Weighted Anderson clusters for the spin-(1, ½, ½, 1, ½, 1) Heisenberg meta-phenylene chain

Each cell n ∈ ℤ has spins aₙ, bₙ, cₙ, dₙ, fₙ and gₙ of lengths 1, ½, ½, 1, ½ and 1 (ħ = 1), and

H = Σₙ [aₙ·bₙ + bₙ·cₙ + cₙ·fₙ + fₙ·gₙ + aₙ·dₙ + dₙ·gₙ + gₙ·aₙ₊₁].

Bound the ground-state energy per cell, e, by sharing each coupling among its copies in a finite cluster, equally and then optimally.

Gaps and percentage ranges come from the printed, rounded bounds, and the ranges are rounded outwards (lower ends down, upper ends up).

If the translates of K add up to H, then e is at least K's lowest level. All bounds are verified and rounded outwards. On the consecutive sites a₁, b₁, c₁, d₁, f₁, g₁, a₂, b₂ (written a₁…b₂), equal shares give

K = (1/2) (a₁·b₁ + a₂·b₂) + b₁·c₁ + c₁·f₁ + f₁·g₁ + a₁·d₁ + d₁·g₁ + g₁·a₂.

The lowest sectors of K begin at −6.6633 for total spin 0 (30 multiplets), −6.240 for 1 (72), −5.406 for 2 (76) and −4.021 for 3 (52). So e ≥ −6.664.

The lowest multiplet has ⟨a₁·b₁⟩ = −0.61 and ⟨a₂·b₂⟩ = −0.92. To first order, moving part of a positive coupling to a copy with a higher mean raises the level. Optimizing and rounding gives

K = a₁·b₁ + b₁·c₁ + c₁·f₁ + f₁·g₁ + a₁·d₁ + d₁·g₁ + g₁·a₂.

The lowest sectors of K begin at −6.573 for total spin 0, −6.573 for 1, −5.837 for 2 and −4.431 for 3. So e ≥ −6.573. These shares leave b₂ out altogether.

Matrix-product states of bond dimension χ give e ≤ −5.616 (χ = 2), −6.011 (χ = 4), −6.098 (χ = 8), −6.128 (χ = 16), −6.133 (χ = 32) and −6.134 (χ = 48). For 10 of the 17 clusters tried, picked by their results, the table has the lower bound with equal shares, that level's total spin, and the bound with optimized shares. A gap is the distance to −6.134 as a fraction of |e| ≈ 6.134.

cluster | spins | states | equal shares | total spin | gap | optimized | gap | time
a₁…a₂ | 7 | 648 | −6.573 | ½ | 7.2% | −6.573 | 7.2% | 0.02 s
g₁…a₃ | 8 | 1944 | −6.285 | 3/2 | 2.5% | −6.285 | 2.5% | 0.02 s
a₁…c₂ | 9 | 2592 | −6.557 | ½ | 6.9% | −6.550 | 6.8% | 0.08 s
b₁…d₂ | 9 | 2592 | −6.484 | ½ | 5.7% | −6.482 | 5.7% | 0.04 s
c₁…f₂ | 9 | 2592 | −6.484 | ½ | 5.7% | −6.482 | 5.7% | 0.05 s
d₁…g₂ | 9 | 3888 | −6.328 | 1 | 3.2% | −6.326 | 3.1% | 0.07 s
f₁…a₃ | 9 | 3888 | −6.429 | 1 | 4.8% | −6.285 | 2.5% | 0.1 s
g₁…b₃ | 9 | 3888 | −6.429 | 1 | 4.8% | −6.285 | 2.5% | 0.1 s
a₁…d₂ | 10 | 7776 | −6.387 | ½ | 4.1% | −6.312 | 2.9% | 0.2 s
a₁…f₂ | 11 | 15552 | −6.346 | 1 | 3.5% | −6.272 | 2.2% | 0.5 s

So −6.272 ≤ e ≤ −6.134. The lower bound comes from the row a₁…f₂, whose shares are listed below. The cluster a₁…c₂, which cuts g₀·a₁ on the left and c₂·f₂, a₂·d₂ on the right, leaves an optimized gap of 0.416, which is 2.8 times the 0.151 of f₁…a₃, which cuts c₁·f₁, d₁·g₁ on the left and a₃·b₃, a₃·d₃ on the right.

On a₁…f₂, the rounded shares below, listed from left to right, prove e ≥ −6.272. At the optimum, some state of the lowest level gives all copies of a term one mean. The means are uncertified.

term | copies' means at equal shares | new shares | common mean at the optimum | trial state
aₙ·bₙ | −0.79, −0.61 | 0.1, 0.9 | −0.665 | −0.674
bₙ·cₙ | −0.42, −0.33 | 0.24, 0.76 | −0.454 | −0.445
cₙ·fₙ | −0.38, −0.62 | 0.69, 0.31 | −0.433 | −0.445
fₙ·gₙ | −0.71 | 1 | −0.674 | −0.674
aₙ·dₙ | −1.42, −1.42 | 0.42, 0.58 | −1.419 | −1.358
dₙ·gₙ | −1.36 | 1 | −1.401 | −1.358
gₙ·aₙ₊₁ | −1.27 | 1 | −1.226 | −1.182

The classical energy is −4.5, so fluctuations deepen it by 36.3 to 39.4%. Linear spin-wave theory gives −6.0022, above [−6.272, −6.134].

With coupling J on gₙ·aₙ₊₁, the cluster a₁…b₂ has these rounded best shares. The upper bounds use χ ≤ 16.

J | equal-share bound | shares of aₙ·bₙ | e ≥ | e ≤
0.25 | −5.697 | 1, 0 | −5.555 | −5.420
0.5 | −5.990 | 1, 0 | −5.862 | −5.608
1.5 | −7.415 | 11/12, 1/12 | −7.366 | −6.767
2 | −8.221 | 0.75, 0.25 | −8.199 | −7.475